Sharing out the kinetic energy in He₂H₆⁹⁺ as a piece of the triangular lattice

Nuclei 1–8, of charges 1, 1, 2, 1, 1, 2, 1, 1, are fixed in the xy plane at (0,1), (1,0), (1,2), (2,1), (2,3), (3,2), (3,4) and (4,3), with x in units of 0.3 and y in units of 0.3√3. An electron in ℝ³, at distances r₁, …, r₈ from them, has H = −½Δ − 1/r₁ − 1/r₂ − 2/r₃ − 1/r₄ − 1/r₅ − 2/r₆ − 1/r₇ − 1/r₈ in atomic units. How well do fragments of fewer than 8 nuclei bound its ground energy E from below?

Bounds are rounded outwards (lower ones down, upper ones up). Gaps, and the percentages of them closed, come from the printed bounds.

The point group C₂h makes the sites within {1,8}, {2,7}, {3,6} and {4,5} equivalent. The distances are
site | to 1 | to 2 | to 3 | to 4 | to 5 | to 6 | to 7 | to 8
1 | 0 | 0.6 | 0.6 | 0.6 | 1.2 | 1.04 | 1.8 | 1.59
2 | 0.6 | 0 | 1.04 | 0.6 | 1.59 | 1.2 | 2.16 | 1.8
3 | 0.6 | 1.04 | 0 | 0.6 | 0.6 | 0.6 | 1.2 | 1.04
4 | 0.6 | 0.6 | 0.6 | 0 | 1.04 | 0.6 | 1.59 | 1.2

If H is an average of Hamiltonians with charges on fewer sites, E is at least the average of their ground energies, since H's ground state is a trial state for each of these fragments. If each fragment's weight is shared among its images under C₂h, it's enough to match the total charges 2 on {1,8}, 2 on {2,7}, 4 on {3,6} and 2 on {4,5}. Single atoms do best with charge 10 each and the weights 1/5, 1/5, 2/5 and 1/5, which gives E ≥ −50. For more sites, a search with linear programs picks weights, and charges in steps of 0.5. Beyond pairs it skips some sets of sites, favouring the most spread out. Pairs are certified in spheroidal coordinates, larger fragments by Birman–Schwinger.

With nearest-neighbour pairs:
−½Δ − 5/r₁ − 5/r₂ (sites 0.6 apart) ≥ −22.78, weight 2/5
−½Δ − 5/r₃ − 5/r₄ (sites 0.6 apart) ≥ −22.78, weight 2/5
−½Δ − 5/r₃ − 5/r₆ (sites 0.6 apart) ≥ −22.78, weight 1/5
The charges add up: (2/5)(5) = 2 on {1,8}; (2/5)(5) = 2 on {2,7}; (2/5)(5) + (1/5)(10) = 4 on {3,6}; (2/5)(5) = 2 on {4,5}. So E ≥ −(2/5)(22.78) − (2/5)(22.78) − (1/5)(22.78) ≥ −22.78.

With all pairs:
−½Δ − 5/r₁ − 5/r₆ (sites 1.04 apart) ≥ −17.85, weight 2/5
−½Δ − 5/r₂ − 5/r₆ (sites 1.2 apart) ≥ −16.97, weight 2/5
−½Δ − 5/r₄ − 5/r₅ (sites 1.04 apart) ≥ −17.85, weight 1/5
The charges add up: (2/5)(5) = 2 on {1,8}; (2/5)(5) = 2 on {2,7}; (2/5)(5) + (2/5)(5) = 4 on {3,6}; (1/5)(10) = 2 on {4,5}. So E ≥ −(2/5)(17.85) − (2/5)(16.97) − (1/5)(17.85) ≥ −17.50.

With triples:
−½Δ − 3/r₁ − 2.5/r₃ − 3.5/r₆ (sites 0.6, 1.04, 0.6 apart) ≥ −14.62, weight 22/133
−½Δ − 3.5/r₁ − 3.5/r₆ − 3.5/r₇ (sites 1.04, 1.8, 1.04 apart) ≥ −13.28, weight 52/133
−½Δ − 4/r₁ − 3.5/r₆ − 4/r₇ ≥ −14.64, weight 9/266
−½Δ − 4/r₂ − 3/r₃ − 3.5/r₆ (sites 1.04, 1.2, 0.6 apart) ≥ −15.71, weight 33/266
−½Δ − 2.5/r₃ − 3.5/r₄ − 3.5/r₅ (sites 0.6, 0.6, 1.04 apart) ≥ −15.57, weight 2/7
The charges add up: (22/133)(3) + (52/133)(3.5) + (9/266)(4) = 2 on {1,8}; (52/133)(3.5) + (9/266)(4) + (33/266)(4) = 2 on {2,7}; (22/133)(6) + (52/133)(3.5) + (9/266)(3.5) + (33/266)(6.5) + (2/7)(2.5) = 4 on {3,6}; (2/7)(7) = 2 on {4,5}. So E ≥ −(22/133)(14.62) − (52/133)(13.28) − (9/266)(14.64) − (33/266)(15.71) − (2/7)(15.57) ≥ −14.51.

With quadruples:
−½Δ − 2.5/r₁ − 2/r₃ − 3/r₆ − 2.5/r₇ (sites 0.6, 1.04, 1.8, 0.6, 1.2, 1.04 apart) ≥ −13.47, weight 16/45
−½Δ − 2.5/r₁ − 2.5/r₄ − 2.5/r₅ − 2.5/r₈ (sites 0.6, 1.2, 1.59, 1.04, 1.2, 0.6 apart) ≥ −12.68, weight 4/45
−½Δ − 3/r₁ − 3/r₄ − 3/r₅ − 3/r₈ ≥ −16.11, weight 1/9
−½Δ − 2.5/r₂ − 2.5/r₃ − 2/r₅ − 2.5/r₆ (sites 1.04, 1.59, 1.2, 0.6, 0.6, 0.6 apart) ≥ −13.75, weight 4/9
The charges add up: (16/45)(2.5) + (4/45)(5) + (1/9)(6) = 2 on {1,8}; (16/45)(2.5) + (4/9)(2.5) = 2 on {2,7}; (16/45)(5) + (4/9)(5) = 4 on {3,6}; (4/45)(5) + (1/9)(6) + (4/9)(2) = 2 on {4,5}. So E ≥ −(16/45)(13.47) − (4/45)(12.68) − (1/9)(16.11) − (4/9)(13.75) ≥ −13.82.

All 8 nuclei together, with 11 Sturmian shells each, give −13.254 ≤ E ≤ −13.237 in 1.5 s. Gaps are measured from −13.237.
fragments | site sets tried | lower | gap/(−E) | previous gap closed | added time
atoms | 4 | −50 | 278% | – | –
nearest-neighbour pairs | 6 | −22.78 | 72% | 74% | 0.1 s
all pairs | 15 | −17.50 | 32% | 55% | 0.5 s
triples | 16 | −14.51 | 9.6% | 70% | 15 s
quadruples | 12 | −13.82 | 4.4% | 54% | 31 s

By weight, the chosen pairs are 1.10 apart, against 1.01 over all 28 pairs. Searching again without one pair and its equivalents takes −17.50 to −18.06 for {1,6}, −17.99 for {4,5} and −17.85 for {2,6}. The pair bound lets each fragment choose its own state, with these uncertified moments:
state | ⟨−½Δ⟩ | ⟨1/r⟩ at 1,8 | ⟨1/r⟩ at 2,7 | ⟨1/r⟩ at 3,6 | ⟨1/r⟩ at 4,5
{1,6}, charges 5, 5 | 11.1 | 2.90 | – | 2.90 | –
{2,6}, charges 5, 5 | 11.5 | – | 2.84 | 2.84 | –
{4,5}, charges 5, 5 | 11.1 | – | – | – | 2.90
all 8 | 4.2 | 1.31 | 0.951 | 2.34 | 1.77
On average they pay 11.3 of kinetic energy for 28.8 of attraction, where the real state pays 4.2 for 17.4.